A separable force with a repulsive part

(a) An s wave u(r), with u(0) = 0, has the energy ∫u′² − g(∫Au)² + h(∫Bu)², where A = e^(−r/2) − e^(−r), B = e^(−2r), g = 8 and h = 12. Enclose its lowest energy E₀.
(b) As in (a), with g = 12.
(c) As in (a), with g = 60.

Bounds are rounded outwards (lower ones down, upper ones up), and the test's values are rounded towards 1. Gaps and percentages come from the rounded numbers as printed.

(a) Dropping both positive terms, E₀ ≥ −g∫A² = −8(1 − 2/3 − 2/3 + 1/2) = −4/3. To keep the kinetic energy, let [·, ·] be the form of the inverse of κ² − d²/dr², so that [e^(−ar), e^(−br)] = 1/((a + b)(a + κ)(b + κ)). By Cauchy–Schwarz, E₀ ≥ −κ² exactly when g([A, A] − [A, B]²/(1/h + [B, B])) ≤ 1.

Without the repulsion, κ = 9/8 passes, as g[A, A] = 8(64/169 − 128/663 − 128/663 + 32/289) = 121088/146523 ≤ 1. So E₀ ≥ −81/64.

At κ = 1, [A, A] = 4/9 − 2/9 − 2/9 + 1/8 = 1/8, [A, B] = 4/45 − 1/18 = 1/30 and [B, B] = 1/36. The test gives 8(1/8 − (1/30)²/(1/9)) ≤ 0.92, so E₀ ≥ −1.

At κ = 7/8, [A, A] = 64/121 − 128/495 − 128/495 + 32/225 = 4192/27225, [A, B] = 128/1265 − 64/1035 = 448/11385 and [B, B] = 16/529. The test gives 8(4192/27225 − (448/11385)²/(721/6348)) ≥ 1.12, so E₀ < −49/64.

So −1.000 ≤ E₀ ≤ −0.765, a gap of 26% of the binding energy. Numerically (uncertified) E₀ ≈ −0.8955. On the same scale the lower bounds −1.334, −1.266 and −1.000 miss it by 49%, 41% and 12%, and the upper by 15%.

(b) Dropping both positive terms, E₀ ≥ −g∫A² = −12(1 − 2/3 − 2/3 + 1/2) = −2.

Without the repulsion, κ = 4/3 passes, as g[A, A] = 12(36/121 − 12/77 − 12/77 + 9/98) = 5526/5929 ≤ 1. So E₀ ≥ −16/9.

At κ = 5/4, [A, A] = 16/49 − 32/189 − 32/189 + 8/81 = 344/3969, [A, B] = 32/455 − 16/351 = 304/12285 and [B, B] = 4/169. The test gives 12(344/3969 − (304/12285)²/(217/2028)) ≤ 0.972, so E₀ ≥ −25/16.

At κ = 6/5, [A, A] = 100/289 − 100/561 − 100/561 + 25/242 = 19475/209814, [A, B] = 5/68 − 25/528 = 235/8976 and [B, B] = 25/1024. The test gives 12(19475/209814 − (235/8976)²/(331/3072)) ≥ 1.037, so E₀ < −36/25.

So −1.563 ≤ E₀ ≤ −1.440, a gap of 8.2% of the binding energy. Numerically (uncertified) E₀ ≈ −1.5074. On the same scale the lower bounds −2.000, −1.778 and −1.563 miss it by 33%, 18% and 3.7%, and the upper by 4.5%.

(c) Dropping both positive terms, E₀ ≥ −g∫A² = −60(1 − 2/3 − 2/3 + 1/2) = −10.

Without the repulsion, κ = 7/2 passes, as g[A, A] = 60(1/16 − 1/27 − 1/27 + 2/81) = 85/108 ≤ 1. So E₀ ≥ −49/4.

At κ = 13/4, [A, A] = 16/225 − 32/765 − 32/765 + 8/289 = 328/21675, [A, B] = 32/1575 − 16/1071 = 16/2975 and [B, B] = 4/441. The test gives 60(328/21675 − (16/2975)²/(163/1764)) ≤ 0.89, so E₀ ≥ −169/16.

At κ = 3, [A, A] = 4/49 − 1/21 − 1/21 + 1/32 = 83/4704, [A, B] = 4/175 − 1/60 = 13/2100 and [B, B] = 1/100. The test gives 60(83/4704 − (13/2100)²/(7/75)) ≥ 1.034, so E₀ < −9.

So −10.00 ≤ E₀ ≤ −9.00, a gap of 11% of the binding energy. Numerically (uncertified) E₀ ≈ −9.326. On the same scale the lower bounds −10.00, −12.25 and −10.57 miss it by 7.2%, 31% and 13%, and the upper by 3.5%.